Beyond T2 with three-electron density matrices: bismuthine (BiH₃) with Bi–H1 at 3.1 Å, (8e, 7o)

The model geometry is C3v, with these bond lengths in Å: each Bi–H 1.80. Angle: H1–Bi–H2 90°. From there Bi–H1 is set to 3.1 Å, the pieces moving rigidly. H is the Coulomb Hamiltonian of 8 electrons in the 7 natural orbitals of a ¹A′ CASSCF/def2-SVP (core potential on Bi) solution, with 9 inner orbitals (6 a′, 3 a″) kept full. This finite model is defined by its integrals in double precision, and its lower bounds say nothing about the continuum.

Orbitals (Cs labels; main atomic weights):
1 (a′): Bi 6s
2 (a′): σ(Bi–H2, Bi–H3); Bi 6p 55%, H2/H3 1s 44%
3 (a″): σ(Bi–H2, Bi–H3); H2/H3 1s 56%, Bi 6p 43%
4 (a′): σ(Bi–H1); H1 1s 51%, Bi 6p 47%
5 (a′): σ*(Bi–H1); Bi 6p 52%, H1 1s 48%
6 (a″): σ*(Bi–H2, Bi–H3); Bi 6p 55%, H2/H3 1s 44%
7 (a′): σ*(Bi–H2, Bi–H3); H2/H3 1s 47%, Bi 6p 41%

The determinant Φ with occupations |2222000⟩ lies at −215.1245 hartree. E is H's lowest singlet eigenvalue, in millihartree (mEh) from there, and −E will be called the correlation energy. How much of the gap that the two-electron conditions leave do the four three-electron conditions close, and which of them matter?

Energy bounds are rounded outwards (lower ones down, upper ones up). The gaps and percentages that follow come from the printed numbers.

⟨H⟩ is linear in the one- and two-electron density matrices (the moments), so its minimum under conditions that every state obeys is a lower bound, here certified in interval arithmetic. The minimizing moments are called the optimum. With annihilators a, occupations n = a†a and their total N, ⟨B†B⟩ ≥ 0 for any linear combination B of monomials aa (D), a†a† (Q) or a†a (G). For aaa (T1) or a†aa (T2), the three-electron terms cancel in ⟨B†B + BB†⟩ ≥ 0. The moments are spin-invariant, and obey the sum rules ⟨X(N − 8)⟩ = ⟨XS_z⟩ = 0 for X = 1 or a†a.

Full CI (260 ¹A′ functions) gives a state Ψ with the leading weights |2222000⟩ 0.757, |2220200⟩ 0.197, |2112011⟩ 0.015, |2202020⟩ 0.0063, |2022002⟩ 0.0041, |2110211⟩ 0.0039. Ψ proves E ≤ −117.1863 and is numerically exact, so a lower bound's gap to that is its own slack. With two-electron moments alone:
conditions | E ≥ | gap | gap over −E | seconds
DQG | −121.27 | 4.0837 | 3.5% | 0.3
DQG+T1 | −118.491 | 1.3047 | 1.1% | 0.6
DQG+T1+T2 | −117.2230 | 0.0367 | 0.031% | 3.3

T1 and T2 each ask only that a sum of two squares be positive. With three-electron moments as further unknowns, each square can be held positive alone: ⟨B†B⟩ ≥ 0 for B of type aaa (D3) and a†a†a† (Q3), which add up to T1, and a†aa (E3) and a†a†a (F3), which add up to T2. The sum rules, now also with X = a†a†aa, tie the 56 electron triples to the 28 pairs. The unknowns grow from 365 to 3,903, and the new conditions are matrices of these sizes, by spatial symmetry.
operators | a′ | a″
D3, Q3, spin 1/2 | 60 | 52
D3, Q3, spin 3/2 | 15 | 20
E3, F3, spin 1/2 | 185 | 158
E3, F3, spin 3/2 | 75 | 72

Each line below adds some of them to DQG+T1+T2. An eigenvalue is the least value of a condition's mean square over B with coefficients of norm 1, and the last column has those below −10⁻⁵ of the conditions left out, at the optimum found. That optimum is uncertified. Its three-electron moments do not enter ⟨H⟩ and need not be unique, so one violated inequality can sometimes be mended at no cost, even where the whole condition cannot.
added | E ≥ | gap over −E | share of the DQG+T1+T2 gap closed | seconds | eigenvalues
D3 and Q3 | −117.2215 | 0.030% | 4.1% | 75 | E3 −0.0029, F3 −0.0025
E3 | −117.2111 | 0.021% | 32% | 71 | Q3 −0.00061, F3 −0.00087
F3 | −117.2002 | 0.012% | 62% | 76 | D3 −0.00044, Q3 −0.00001, E3 −0.00044
E3 and F3 | −117.1897 | 0.0029% | 91% | 78 | D3 −0.00002
all four | −117.1895 | 0.0027% | 91% | 85 | –

With D3 and Q3, the optimum violates E3, for example on orbitals 2, 3 [σ(Bi–H2, Bi–H3)], 4 [σ(Bi–H1)], 5 [σ*(Bi–H1)] and 6, 7 [σ*(Bi–H2, Bi–H3)]. Take B₁ = a†₆↑a₃↑a₂↑, B₂ = a†₅↑a₇↑a₄↑, B₃ = a†₃↓a₇↓a₃↑ and B₄ = a†₄↓a₇↑a₅↓.
rounded mean of | Ψ | optimum
B₁†B₁ = n₂↑n₃↑(1−n₆↑) = n₂↑n₃↑ − n₂↑n₃↑n₆↑ | 0.9556 | 0.9555
B₂†B₂ = n₄↑(1−n₅↑)n₇↑ | 0.0162 | 0.0163
B₃†B₃ = n₃↑(1−n₃↓)n₇↓ | 0.0051 | 0.0052
B₄†B₄ = (1−n₄↓)n₅↓n₇↑ | 0.0044 | 0.0041
B₁†B₂ = a†₂↑a†₃↑a₆↑a†₅↑a₇↑a₄↑ = a†₂↑a†₃↑a†₅↑a₇↑a₆↑a₄↑ | 0.0000 | 0.0000
B₁†B₃ = −n₃↑a†₂↑a†₃↓a₇↓a₆↑ | 0.0697 | 0.0696
B₁†B₄ = a†₂↑a†₃↑a₆↑a†₄↓a₇↑a₅↓ = a†₂↑a†₃↑a†₄↓a₇↑a₆↑a₅↓ | 0.0000 | −0.0001
B₂†B₃ = a†₄↑a†₇↑a₅↑a†₃↓a₇↓a₃↑ = a†₃↓a†₄↑a†₇↑a₇↓a₅↑a₃↑ | 0.0000 | −0.0006
B₂†B₄ = n₇↑a†₄↑a†₄↓a₅↓a₅↑ | −0.0082 | −0.0082
B₃†B₄ = a†₃↑a†₇↓a₃↓a†₄↓a₇↑a₅↓ = a†₃↑a†₄↓a†₇↓a₇↑a₅↓a₃↓ | 0.0000 | −0.0006
For B = B₁ − 5B₂ − 11B₃ − 10B₄, the last column gives ⟨B†B⟩ = 0.9555 + 25×0.0163 + 121×0.0052 + 100×0.0041 − 10×0.0000 − 22×0.0696 + 20×0.0001 − 110×0.0006 − 100×0.0082 − 220×0.0006 = −0.1450, against 0.0643 in Ψ. T2 lets this pass, because the optimum's ⟨BB†⟩ is about 44, which makes up for it. Imposing this 4×4 block alone gains next to nothing.

With E3, the optimum violates F3, for example on orbitals 1 [Bi 6s], 2 [σ(Bi–H2, Bi–H3)], 4 [σ(Bi–H1)], 5 [σ*(Bi–H1)] and 7 [σ*(Bi–H2, Bi–H3)]. Take B₁ = a†₅↑a†₅↓a₁↓, B₂ = a†₄↑a†₄↓a₁↓ and B₃ = a†₁↑a†₂↑a₇↑.
rounded mean of | Ψ | optimum
B₁†B₁ = n₁↓(1−n₅↑)(1−n₅↓) = n₁↓ − n₁↓n₅↑ − n₁↓n₅↓ + n₁↓n₅↑n₅↓ | 0.79040 | 0.79035
B₂†B₂ = n₁↓(1−n₄↑)(1−n₄↓) | 0.20538 | 0.20538
B₃†B₃ = (1−n₁↑)(1−n₂↑)n₇↑ | 0.00001 | 0.00002
B₁†B₂ = n₁↓a†₄↑a†₄↓a₅↓a₅↑ | −0.40287 | −0.40286
B₁†B₃ = a†₁↓a₅↓a₅↑a†₁↑a†₂↑a₇↑ = −a†₁↑a†₁↓a†₂↑a₇↑a₅↓a₅↑ | 0.00027 | −0.00018
B₂†B₃ = a†₁↓a₄↓a₄↑a†₁↑a†₂↑a₇↑ = −a†₁↑a†₁↓a†₂↑a₇↑a₄↓a₄↑ | −0.00014 | −0.00029
For B = B₁ + 2B₂ + 2B₃, the last column gives ⟨B†B⟩ = 0.79035 + 4×0.20538 + 4×0.00002 − 4×0.40286 − 4×0.00018 − 8×0.00029 = −0.00253, against 0.00044 in Ψ. T2 lets this pass, because the optimum's ⟨BB†⟩ is about 3.9, which makes up for it. Imposing this 3×3 block alone gains next to nothing.

With F3, the optimum violates D3, for example on orbitals 2, 3 [σ(Bi–H2, Bi–H3)], 4 [σ(Bi–H1)] and 6, 7 [σ*(Bi–H2, Bi–H3)]. Take B₁ = a₄↑a₃↓a₂↑, B₂ = a₄↑a₃↑a₂↓, B₃ = a₇↑a₆↓a₄↑ and B₄ = a₇↓a₆↑a₄↑.
rounded mean of | Ψ | optimum
B₁†B₁ = n₂↑n₃↓n₄↑ | 0.76667 | 0.76658
B₂†B₂ = n₂↓n₃↑n₄↑ | 0.76638 | 0.76628
B₃†B₃ = n₄↑n₆↓n₇↑ | 0.00798 | 0.00773
B₄†B₄ = n₄↑n₆↑n₇↓ | 0.00798 | 0.00772
B₁†B₂ = n₄↑a†₂↑a†₃↓a₃↑a₂↓ | −0.00758 | −0.00761
B₁†B₃ = n₄↑a†₂↑a†₃↓a₇↑a₆↓ | 0.05300 | 0.05290
B₁†B₄ = n₄↑a†₂↑a†₃↓a₇↓a₆↑ | −0.05656 | −0.05670
B₂†B₃ = n₄↑a†₂↓a†₃↑a₇↑a₆↓ | −0.05655 | −0.05670
B₂†B₄ = n₄↑a†₂↓a†₃↑a₇↓a₆↑ | 0.05299 | 0.05289
B₃†B₄ = n₄↑a†₆↓a†₇↑a₇↓a₆↑ | −0.00758 | −0.00737
For B = B₁ − B₂ − 7B₃ + 7B₄, the last column gives ⟨B†B⟩ = 0.76658 + 0.76628 + 49×0.00773 + 49×0.00772 + 2×0.00761 − 14×0.05290 − 14×0.05670 − 14×0.05670 − 14×0.05289 + 98×0.00737 = −0.04127, against 0.00569 in Ψ. T1 lets this pass, because the optimum's ⟨BB†⟩ is about 19, which makes up for it. Imposing this 4×4 block alone gains next to nothing.

The optima can be compared with Ψ. In this selection, n with no arrow counts both spins, and S is an orbital's spin.
rounded mean of | Ψ | all four | DQG+T1+T2 | DQG
n₁ | 1.997 | 1.997 | 1.997 | 1.992
n₂ | 1.959 | 1.959 | 1.959 | 1.956
n₃ | 1.953 | 1.953 | 1.953 | 1.948
n₄ | 1.586 | 1.586 | 1.586 | 1.591
n₅ | 0.415 | 0.415 | 0.415 | 0.419
n₆ | 0.048 | 0.048 | 0.048 | 0.053
n₇ | 0.042 | 0.042 | 0.042 | 0.041
a†₅↑a†₅↓a₄↓a₄↑ | −0.403 | −0.403 | −0.403 | −0.399
a†₆↑a†₆↓a₃↓a₃↑ | −0.089 | −0.089 | −0.089 | −0.100
a†₇↑a†₇↓a₂↓a₂↑ | −0.073 | −0.073 | −0.073 | −0.087
S₂·S₃ | −0.014 | −0.014 | −0.014 | −0.010

So −117.1895 ≤ E ≤ −117.1863. The three-electron conditions divide the gap by about 0.0367/0.0032 = 11, for 26 times the run time.